One proton and three neutrons in the 0g9/2 shell with J = 0 and J = 2 pairing: bounds on the lowest I = 1, T = 1 level

One proton and three neutrons occupy one j = 9/2 orbit, a finite basis of 20 states, as in the simplest model of ⁸⁴Nb on a ⁸⁰Zr core. In MeV,
H = −n₀ − n₂,
where n_J counts the pairs of angular momentum J = 0, …, 9 (isospin 1 for even J, 0 for odd). Bound E, the lowest of the four levels with total spin I = 1 and isospin T = 1.

Bounds are rounded outwards (lower ones down, upper ones up). Gaps and percentages come from the printed numbers.

⟨H⟩ depends only on the mean n_J ≥ 0, so minimizing it under any conditions that every state obeys bounds E from below. There are 4·3/2 = 6 pairs, so E ≥ 6·(−1) = −6. Written as a sum over pairs, T² fixes Y = n₀ + n₂ + n₄ + n₆ + n₈ at T(T + 1)/2 + 3·4·2/8 = 4. Likewise I² fixes X = 2 n₁ + 6 n₂ + 12 n₃ + 20 n₄ + 30 n₅ + 42 n₆ + 56 n₇ + 72 n₈ + 90 n₉ at I(I + 1) + 4·2·j(j + 1) = 2 + 198 = 200. These sum rules give −4.00, at n₀ = 2/3, n₂ = 10/3 and n₉ = 2.

The square of the rank-k multipole operator (k = 2, …, 9) can't be negative. Recoupled into pairs, it is G_k = 4 + 2 Σ R_k(J) n_J ≥ 0, with R_k(J) = −10(−1)^J{9/2 9/2 J; 9/2 9/2 k} (a 6j symbol). The isovector one (k ≥ 1) is G′_k = 12 + 2 (Σ_(J even) − 3 Σ_(J odd)) R_k(J) n_J ≥ 0. The SO(5) quasi-spin Casimir gives n₀ = [(4 − v)(22 − v)/4 + t(t + 1) − 2]/10 at seniority v and reduced isospin t. State counting allows (v, t) = (2, 0) and (4, 1), with n₀ = 4/5 and 0, so n₀ ≤ 4/5.

Of these 18 inequalities the minimum violates two. Each step imposes the violated one that raises the bound most.
1. G′₁ = 12 − (198 n₀ − 570 n₁ + 174 n₂ − 450 n₃ + 118 n₄ − 234 n₅ + 30 n₆ + 78 n₇ − 90 n₈ + 486 n₉)/99 is −5.01 there. Imposing G′₁ ≥ 0 gives E ≥ −3.60, at n₁ = 31/88, n₂ = 79/22, n₈ = 9/22 and n₉ = 145/88. In its place, G₉ (which was −0.97) would give −3.88.
Now all 18 hold. The linear program's multipliers give a certificate, in which no term after the first is negative in this sector. Using Σ n_J = 6,
H = −79/22 + (1/11) n₀ + (26/33) n₄ + (5/11) n₆ + (3/32) G′₁ − (15/44) (Y − 4) + (1/88) (X − 200) ≥ −79/22.
Leaving out one group at a time, the linear program falls to −3.88 without the G′_k, and can spare seniority, the even-rank G_k or the odd-rank G_k.

Trial states in this sector bound E from above. One of greatest G₂, with n_J ≈ 0.09, 0.40, 2.15, 0.53, 0.72, 0.07, 0.04, 0.0004, 1.00, 1.00, gives E ≤ −2.23. The best I = 1, T = 1 vector in 86 determinants (10 ms), with n_J ≈ 0.01, 0.20, 2.43, 0.53, 0.51, 0.29, 0.04, 0.07, 1.01, 0.90, gives E ≤ −2.43. The best vector's excess of 1.17 MeV over −3.60 comes from the certificate's terms (multiplier times value in the unrounded state), led by (3/32)·7.83 for G′₁ (63%) and (26/33)·0.513 for n₄ (35%).

For O of the form a†a†a† (T1) or a†a†a (T2), the three-body terms of O†O + OO† ≥ 0 cancel, which leaves 49 matrix conditions on the n_J, of size ≤ 10. Another minimum of the linear program violates eleven, above all T2 at rank 9/2 and isospin 1/2. That one implies −34 n₀ + 265 n₁ − 29 n₂ + 122 n₃ + 13 n₄ + 65 n₅ + 26 n₆ + 27 n₇ + 46 n₈ − 25 n₉ ≥ 0, where step 1 has −33, and this cut alone gives −3.48. With all 49, a minimum (uncertified) has n_J ≈ 0.27, 0.42, 2.81, 0.20, 0.20, 0.00, 0.00, 0.00, 0.72, 1.38.
conditions | E ≥ | gap | time
sum rules | −4.00 | 83% | <1 ms
linear program | −3.60 | 62% | 2 ms
+ T1 | −3.60 | 62% | 20 ms
+ T2 | −3.08 | 34% | 50 ms
Gaps to the upper bound are shares of the 1.90 MeV of binding below −0.53, the mean energy of all T = 1 states. So −3.08 ≤ E ≤ −2.43 MeV, with the lower bound from the T2 row, whose own certificate isn't printed.

Nearby spins have these numbers of levels, two lower bounds and upper bound.
I | levels | linear program | + T1, T2 | E ≤
1 | 4 | −3.60 | −3.08 | −2.43
2 | 4 | −3.55 | −3.07 | −2.16
3 | 7 | −3.48 | −3.06 | −2.30
4 | 6 | −3.39 | −3.01 | −1.66
5 | 8 | −3.28 | −2.94 | −1.73
6 | 7 | −3.14 | −2.84 | −1.54
7 | 8 | −2.98 | −2.73 | −1.74
8 | 6 | −2.80 | −2.57 | −1.88
The lowest T = 1 level lies at or below −2.43. Run on all 15 possible spins, listed or not, the linear program leaves I ≤ 9 for it, the least bound among the rest being −2.37 at I = 10. Adding T1 and T2 leaves I ≤ 8, the least bound among the rest being −2.38 at I = 9.